Onsager's lower bound for Rn³⁺

The radon ion Rn³⁺ has 83 electrons and a fixed nucleus, with H = Σᵢ(−½∇ᵢ² − 86/rᵢ) + W (continuum, nonrelativistic, atomic units), where W sums 1/rᵢⱼ over 3403 pairs. Bound its lowest energy E by replacing W with a one-electron potential.

Bounds are rounded outwards (lower ones down, upper ones up). Gaps and percentages come from the printed numbers.

The Hartree–Fock determinant [Xe] 4f¹⁴ 5d¹⁰ 6s² 6p³ ⁴S° gives E ≤ −21864. Its repulsion, 8150, is a spherical Hartree energy of 8537 less X = 387 for exchange and self-interaction. Dropping W leaves hydrogenic shells with 2, 8, 18, 32 and 23 electrons, so E ≥ −86²(2/2 + 8/8 + 18/18 + 32/32 + 23/50) ≥ −32987.

Smear each electron into a unit cloud ∝ exp(−|x − xᵢ|²/s²). By Newton's theorem two clouds repel by at most 1/rᵢⱼ, and the 83 clouds minus any screening charge σ have positive Coulomb energy, a square that we drop. If σ is a sum of Gaussians with charges q and radii a,

W ≥ Σᵢu(rᵢ) − D,  u(r) = Σq erf(r/√(a² + s²))/r − 1/(√(2π)s),  D = ΣΣqq′/√(π(a² + a′²)).

The electrons are now independent, so E is at least the sum of the 83 lowest levels of −½∇² − 86/r + u, less D. One Gaussian, with q = 62.6, a = 0.22 and s = 0.061, makes u = 62.6 erf(r/√0.052121)/r − 1/(0.061√(2π)) and D = 62.6²/(0.22√(2π)) ≤ 7106.18. Sturm counts bound the levels from below, per electron: 1s² −3395.95, 2s² −632.43, 2p⁶ −629.43, 3s² −156.41, 3p⁶ −151.10, 3d¹⁰ −139.69, 4s² −49.54, 4p⁶ −45.75, 4d¹⁰ −37.74, 5s² −28.12, 5p⁶ −26.61, 4f¹⁴ −25.52, 5d¹⁰ −23.62, 6s² −19.62, 5f³ −18.91, so E ≥ −16105.99 − 7106.18 ≥ −23213.

Mean radii run from 0.018 to 2.2, so let each electron take, at each r, the allowed s that makes u largest. Each row refits the parameters (the first four rows start from the later ones), and its gap is measured from −21864.

Gaussians in σ | total charge | allowed widths | E ≥ | gap | gap/X | seconds
1 | 62.6 | 0.061 | −23213 | 1349 | 3.49 | 1
5 | 83 | 0.047 | −22689 | 825 | 2.13 | 1
5 | 83.1 | 0.028, 0.1 | −22396 | 532 | 1.37 | 1
6 | 82.7 | 0.021, 0.052, 0.14 | −22322 | 458 | 1.18 | 1
1 | 60.9 | all | −22961 | 1097 | 2.83 | 0.7
2 | 74.1 | all | −22330 | 466 | 1.20 | 0.9
3 | 79.7 | all | −22258 | 394 | 1.02 | 2
4 | 81.8 | all | −22241 | 377 | 0.974 | 2
5 | 82 | all | −22239 | 375 | 0.969 | 4
6 | 82.9 | all | −22239 | 375 | 0.969 | 4

Of the first row's gap, more Gaussians alone remove 39%, free widths alone 19%, and both 72%.

With the single width 0.047, (q, a) = (5.4, 0.055), (15.2, 0.11), (32.4, 0.29), (22.6, 0.74), (7.4, 1.7) gives D ≤ 8098.29 and, per electron, the lower bounds 1s² −3318.74, 2s² −581.59, 2p⁶ −571.73, 3s² −144.97, 3p⁶ −136.98, 3d¹⁰ −118.83, 4s² −39.69, 4p⁶ −35.77, 4d¹⁰ −27.72, 4f¹⁴ −16.21, 5s² −14.49, 5p⁶ −13.08, 5d¹⁰ −10.61, 6s² −9.67, 6p³ −9.36, so E ≥ −14590.28 − 8098.29 ≥ −22689.

The last row's (q, a) = (1.5, 0.016), (5.1, 0.045), (14.1, 0.11), (32.2, 0.29), (22, 0.71), (8, 1.6) gives D ≤ 8439.58 (the unrounded sum of self-energies near 56.1, 231, 721, 1426, 272, 16.0 and cross terms near 181, 215, 188, 52.4, 8.46, 683, 631, 178, 28.8, 1652, 487, 79.4, 1042, 179, 113). At a few radii, with one term for each Gaussian and the smeared electron's self-energy last, adding the terms as rounded:

r | best s | u(r) | screened charge 86 − ru
0.01 | 0.012 | 78 + 122 + 143 + 125 + 35 + 6 − 33 = 476 | 81.2
0.03 | 0.018 | 46 + 105 + 139 + 125 + 35 + 6 − 22 = 434 | 73.0
0.1 | 0.037 | 15.0 + 50.2 + 109.6 + 119.6 + 34.7 + 5.6 − 10.8 = 323.9 | 53.6
0.3 | 0.087 | 5.0 + 17.0 + 46.9 + 90.0 + 32.8 + 5.6 − 4.6 = 192.7 | 28.2
1 | 0.31 | 1.50 + 5.10 + 14.10 + 32.17 + 20.51 + 4.92 − 1.29 = 77.01 | 9.0
3 | 1.2 | 0.50 + 1.70 + 4.70 + 10.73 + 7.32 + 2.58 − 0.33 = 27.20 | 4.4

Its lowest levels, beside those of the bare nucleus:

subshell | electrons | −86²/2n² | level ≥ | running sum
1s | 2 | −3698 | −3238.17 | −6476.34
2s | 2 | −925 | −558.98 | −7594.30
2p | 6 | −925 | −541.40 | −10842.70
3s | 2 | −411 | −139.40 | −11121.50
3p | 6 | −411 | −130.54 | −11904.74
3d | 10 | −411 | −113.52 | −13039.94
4s | 2 | −231 | −34.76 | −13109.46
4p | 6 | −231 | −30.67 | −13293.48
4d | 10 | −231 | −22.95 | −13522.98
4f | 14 | −231 | −12.26 | −13694.62
5s | 2 | −148 | −8.09 | −13710.80
5p | 6 | −148 | −6.56 | −13750.16
5d | 10 | −148 | −3.92 | −13789.36
6s | 2 | −103 | −2.09 | −13793.54
6p | 3 | −103 | −1.66 | −13798.52

So E ≥ −13798.52 − 8439.58 ≥ −22239, and the gap of 375 is 1.7% of the upper bound's size and 4.6% of the repulsion. Deleting each Gaussian in turn, without refitting, costs 62, 334, 1170, 2107, 366 and 18.

Evaluating each step in the determinant splits the gap (uncertified):

source | first row | last row
smearing | 539 | 162
square: clouds about their mean | 308 | 207
square: that mean minus σ | 391 | 1
the rest: orbital relaxation, mesh and rounding | 111 | 5

The hole energy, u minus the potential of σ, stands in for exchange. Per electron:

orbital | ⟨r⟩ | s there | exchange | hole energy | ratio
1s | 0.018 | 0.014 | −30.2 | −46.0 | 1.5
2s | 0.074 | 0.030 | −12.6 | −21.8 | 1.7
2p | 0.062 | 0.027 | −12.5 | −24.2 | 1.9
3s | 0.18 | 0.058 | −6.41 | −11.6 | 1.8
3p | 0.18 | 0.058 | −6.28 | −12.2 | 1.9
3d | 0.15 | 0.050 | −6.12 | −12.9 | 2.1
4s | 0.40 | 0.11 | −3.44 | −6.22 | 1.8
4p | 0.40 | 0.11 | −3.29 | −6.27 | 1.9
4d | 0.40 | 0.11 | −3.01 | −6.21 | 2.1
4f | 0.40 | 0.11 | −2.55 | −5.96 | 2.3
5s | 0.86 | 0.26 | −1.43 | −2.78 | 1.9
5p | 0.91 | 0.28 | −1.28 | −2.63 | 2.1
5d | 1.1 | 0.35 | −0.948 | −2.24 | 2.4
6s | 2.0 | 0.72 | −0.403 | −0.983 | 2.4
6p | 2.2 | 0.81 | −0.375 | −0.861 | 2.3

Summed over the determinant's electrons, hole energies overshoot exchange by 32, 89, 114, 103, 24 and 2.6 in shells n = 1, 2, 3, 4, 5 and 6. The gap is 257 times the 6p orbital's binding energy, 1.46, far too coarse for ionization energies.